Classical Heisenberg spins on the three-layer bcc(100) film, with J₁, J₂ and J₂″

The infinite three-layer bcc(100) film consists of the integer points (x, y, z) with x ≡ y ≡ z mod 2 and z = 0, 2 (type A) or 1 (type B), with metric R² = x² + y² + z². Each site has a classical unit vector S in three dimensions, and H = Σ J Sᵢ·Sⱼ, counting each pair once, with couplings labelled by symmetry class.

class | R² | example | pairs per site
1 | 3 | (0,0,0) to (1,1,1), A–B | 8/3
2 | 4 | (0,0,0) to (2,0,0), A–A, Δz = 0 | 4/3
2″ | 4 | (0,0,0) to (0,0,2), A–A, Δz = ±2 | 1/3

Bound the ground-state energy per site, E₀, for (J₁, J₂, J₂″) = (−3, −2, 2), (10, 10, 3), (5, 4, 2) and (−12, −3, 4).

Decimal bounds are rounded outwards (lower ones down, upper ones up). Gaps come from the printed bounds.

The Luttinger–Tisza method relaxes |S| = 1 on every site to ⟨|S|²⟩ = 1 on average. The energy is then a quadratic form in Fourier modes, so E₀ ≥ min λ(k), where λ is the lowest eigenvalue of Λ = ½ Σ J e^(ik·r), summed over the separations r from one sublattice to another. Here k·r = ux + vy, and the sublattices are those of (0,0,0), (0,0,2) and (1,1,1). The nonzero upper entries are
Λ₁₁ = Λ₂₂ = J₂(cos 2u + cos 2v)
Λ₁₂ = (1/2)J₂″
Λ₁₃ = Λ₂₃ = 2J₁ cos u cos v

Symmetric points of the zone, with some exact eigenvalues, are:
k₁ = (0°, 0°): (4J₂ − J₂″)/2, and two more
k₂ = (90°, 0°): −J₂″/2, 0, J₂″/2
k₃ = (90°, 90°): (−4J₂ − J₂″)/2, (J₂″ − 4J₂)/2, 0

For (−3, −2, 2), in terms of each class's mean C = ⟨Sᵢ·Sⱼ⟩, the energy per site is E = −8C₁ − (8/3)C₂ + (2/3)C₂″ ≥ −34/3. A squared sum of the spins a, b, c, … of a cluster is never negative, and averaging it over the cluster's symmetry images constrains these means. Brackets give the classes of its pairs. Elaborate squares can do better than simple ones, but are listed only where they match the best bound from λ.
On the triangle a (0,0,0), b (1,1,1), c (0,0,2) [ab, bc in class 1; ac in 2″], ⟨|a − 2b + c|²⟩ = 6 − 8C₁ + 2C₂″, so L₁ = 3 − 4C₁ + C₂″ ≥ 0. So E + 10 = (2/3)L₁ + (16/3)(1 − C₁) + (8/3)(1 − C₂) ≥ 0.
In floating point, λ = −10.1168, −1, 0 at the symmetric points. The least found is −10.1168, at k₁. That is weaker than the bound so far. The eigenvector at (0°, 0°) would need |S|² = (0.88, 0.88, 1.24) on the sublattices.
Lyons and Kaplan fix ⟨|S|²⟩ on each type of site, so a shift of Λ’s diagonal that sums to zero costs unit spins nothing. Adding −1 on A and 2 on B lifts the least λ to −10, at k₁.
Collinear spins at azimuth k·r + φ on the site at r (one φ for each sublattice), with k = (0°, 0°), φ = (0°, 0°, 0°), all at polar angle 90° (as whenever none is given), have C = (1, 1, 1) and E = −10. So E₀ = −10. Relative to the size of the upper bound, the gaps were 13% (bonds) and 0 (squares).

For (10, 10, 3), E = (80/3)C₁ + (40/3)C₂ + C₂″ ≥ −41.
On the triangle a (0,0,0), b (2,0,0), c (1,1,1) [ac, bc in 1; ab in 2], L₂ = ⟨|a + b + c|²⟩ = 3 + 4C₁ + 2C₂ ≥ 0. So E + 21 = (20/3)L₂ + (1 + C₂″) ≥ 0.
Here λ = −19.5083, −3/2, −43/2 at the symmetric points. The least found is −43/2, at k₃. That is weaker than the bound so far. The eigenvector at (90°, 90°) would need |S|² = (3/2, 3/2, 0) on the sublattices.
Adding 97/100 on A and −97/50 on B lifts the least λ to −20.5402, at k₁. A grid of N steps along each reciprocal period misses at most B(2π/N)²/8, where B sums bounds on Λ's second derivatives in those phases. With B = 30, the grid N = 8192 (refined only where needed, in interval arithmetic) has the least λ = −20.5402, and so proves E₀ ≥ −20.5403.
Collinear spins with k = (90°, 90°), φ = (0°, 180°, 180°) have C = (0, −1, −1) and E = −43/3. Coplanar spins with k = (90°, −90°), φ = (0°, 180°, 0°) and polar angles (62.3°, 62.3°, 180°) have C = (−0.464842, −0.567844, −0.567844) and E ≤ −20.5348. So −20.5403 ≤ E₀ ≤ −20.5348. The gaps were 99.7% (bonds), 2.3% (squares) and 0.027% (Lyons–Kaplan).

For (5, 4, 2), E = (40/3)C₁ + (16/3)C₂ + (2/3)C₂″ ≥ −58/3.
On the sites of L₂, ⟨|a + b + 2c|²⟩ = 6 + 8C₁ + 2C₂, so L₃ = 3 + 4C₁ + C₂ ≥ 0.
On the sites of L₁, L₄ = ⟨|a + b + c|²⟩ = 3 + 4C₁ + 2C₂″ ≥ 0. So E + 10 = (7/3)L₂ + (2/3)L₃ + (1/3)L₄ ≥ 0.
Here λ = −10.3408, −1, −9 at the symmetric points. The least found is −10.3408, at k₁. That is weaker than the bound so far. The eigenvector at (0°, 0°) would need |S|² = (0.5226, 0.5226, 1.9548) on the sublattices.
Adding −7/10 on A and 7/5 on B lifts the least λ to −9.7069, at k₁. With B = 13, the grid N = 8192 has the least λ = −9.70687, and so proves E₀ ≥ −9.7069.
Collinear spins with k = (0°, 0°), φ = (0°, 0°, 180°) have C = (−1, 1, 1) and E = −22/3. Coplanar spins with k = (90°, −90°), φ = (0°, 180°, 180°) and polar angles (123.7°, 123.7°, 0°) have C = (−0.55484, −0.38430, −0.38430) and E ≤ −9.7036. So −9.7069 ≤ E₀ ≤ −9.7036. The gaps were 99% (bonds), 3.1% (squares) and 0.034% (Lyons–Kaplan).

For (−12, −3, 4), E = −32C₁ − 4C₂ + (4/3)C₂″ ≥ −112/3. Better, E + 104/3 = (4/3)L₁ + (80/3)(1 − C₁) + 4(1 − C₂) ≥ 0.
Here λ = −36, −2, 0 at the symmetric points. The least found is −36, at k₁. That is weaker than the bound so far. The eigenvector at (0°, 0°) would need |S|² = (0.794, 0.794, 1.412) on the sublattices.
Adding −20/3 on A and 40/3 on B lifts the least λ to −104/3, at k₁.
Collinear spins with k = (0°, 0°), φ = (0°, 0°, 0°) have C = (1, 1, 1) and E = −104/3. So E₀ = −104/3. The gaps were 7.7% (bonds) and 0 (squares).